The mixture A₃B₂C in a three-dimensional trap, with Gaussian forces

Three bosons A of mass 2, two bosons B of mass 1 and one particle C of mass 4 move in ℝ³, each with p²/2m + ½mx² (ħ = ω = 1). A pair at distance r has V = 2 exp(−r²/2.25) for AA, V = 2 exp(−r²/2.25) for AB, V = 2 exp(−r²/2.25) for AC, V = 2 exp(−r²/2.25) for BB and V = 4 exp(−r²/2.25) for BC. E is the ground-state energy.

Bounds, including those on the pairs' levels, are rounded outwards (lower ones down, upper ones up). The gap and its percentage come from the printed numbers.

The total mass is 6 + 2 + 4 = 12. Post's identity makes H − 3/2 a sum of pair terms ½wp² + ½kr² + V, with k = mm′/12 and w = (m + m′)²/(12mm′). Bazley's projection certifies their levels.
pair | number | k | w | √(wk) | first order | level ≥
AA | 3 | 1/3 | 1/3 | 0.3333 | 0.5000 + 1.1521 | 1.2924
AB | 6 | 1/6 | 3/8 | 0.2500 | 0.3750 + 0.9295 | 0.8899
AC | 3 | 2/3 | 3/8 | 0.5000 | 0.7500 + 1.2990 | 1.8326
BB | 1 | 1/12 | 1/3 | 0.16667 | 0.2500 + 0.7704 | 0.5765
BC | 2 | 1/3 | 25/48 | 0.41667 | 0.6250 + 2.0617 | 1.6968
So E ≥ 1.5 + 3 × 1.2924 + 6 × 0.8899 + 3 × 1.8326 + 0.5765 + 2 × 1.6968 = 20.1845.

The internal kinetic energy of A₃ and B₂ can be reshared, since any normalized mix of pᵢ − P/N, pⱼ − P′/N′ and two species' relative momentum is conjugate to r, with P and P′ their total momenta. A share s from N bosons of total mass M gives like pairs w = 4s/M, and n unlike pairs √w = Σ√(s(N − 1)²/Mn) + √((M + M′)²/12MM′n). A gives 0.5 (was 1/2) to AA, 0.22 (was 1/6) to AB and 0.28 (was 1/3) to AC; B gives 0.48 (was 1/2) to AB, 0.2 (was 1/6) to BB and 0.32 (was 1/3) to BC (0.45 s to optimize).
pair | w, rounded down | √(wk) | first order | level ≥
AA | 0.5 × 2/3 ≥ 0.33333 | 0.3333 | 0.5000 + 1.1521 | 1.2924
AB | [√(0.22 × 1/9) + √(0.48 × 1/12) + √(2/27)]² ≥ 0.39502 | 0.2566 | 0.3849 + 0.9150 | 0.8964
AC | [√(0.28 × 2/9) + √(25/216)]² ≥ 0.34768 | 0.48144 | 0.7222 + 1.3173 | 1.8178
BB | 0.2 × 2 ≥ 0.40000 | 0.1826 | 0.2739 + 0.7213 | 0.5943
BC | [√(0.32 × 1/4) + √(3/16)]² ≥ 0.51244 | 0.413296 | 0.6199 + 2.0707 | 1.6934
Now E ≥ 1.5 + 3 × 1.2924 + 6 × 0.8964 + 3 × 1.8178 + 0.5943 + 2 × 1.6934 = 20.1901.

From above take exp(−½Σar²), with a = 0.12 for AA, 0.069 for AB, 0.37 for AC, 0.029 for BB and 0.079 for BC. A pair has ⟨r²⟩ = (3/2)R and ⟨exp(−r²/2.25)⟩ = (1 + R/2.25)^(−3/2), where R is its resistance in a network of conductances a. Modes within A have stiffness 3 × 0.12 + 2 × 0.069 + 1 × 0.37 = 0.868 and within B have stiffness 3 × 0.069 + 2 × 0.029 + 1 × 0.079 = 0.344. Energies are rounded up.
pair | R | (3/4)a(1/m + 1/m′) | (3/4)kR | ⟨V⟩ | all such pairs
AA | 2/0.868 ≈ 2.3041 | 0.0900 | 0.5761 | 0.6946 | 4.0821
AB | (2/3)/0.868 + (1/2)/0.344 + 1/0.5523 ≈ 4.0321 | 0.0777 | 0.5041 | 0.4287 | 6.0630
AC | (2/3)/0.868 + 1/1.2243566 ≈ 1.584805 | 0.2082 | 0.7925 | 0.8989 | 5.6988
BB | 2/0.344 ≈ 5.814 | 0.0435 | 0.3634 | 0.2948 | 0.7017
BC | (1/2)/0.344 + 1/0.45954 ≈ 3.6296 | 0.0741 | 0.9074 | 0.9470 | 3.8570
With the centre of mass, E ≤ 21.9026.

So 20.1901 ≤ E ≤ 21.9026. The gap 1.7125 is 18% of the trial state's Σ|⟨V⟩| = 9.54, and resharing gained little. Gaussians of the unrounded widths overshoot the reshared levels by totals of 0.2604 for AA, 0.6593 for AB, 0.1144 for AC, 0.1155 for BB and 0.5338 for BC, leaving 0.0291 for the trial state's extra kinetic energy and rounding.

Changing only AB gives:
V for AB | A's share to AB | Post | reshared | upper
−2 exp(−r²/2.25) | 0.794 | 9.662 | 10.813 | 13.906
exp(−r²/2.25) | 0.2 | 19.164 | 19.168 | 20.495
4 exp(−r²/2.25) | 0.28 | 21.196 | 21.214 | 24.133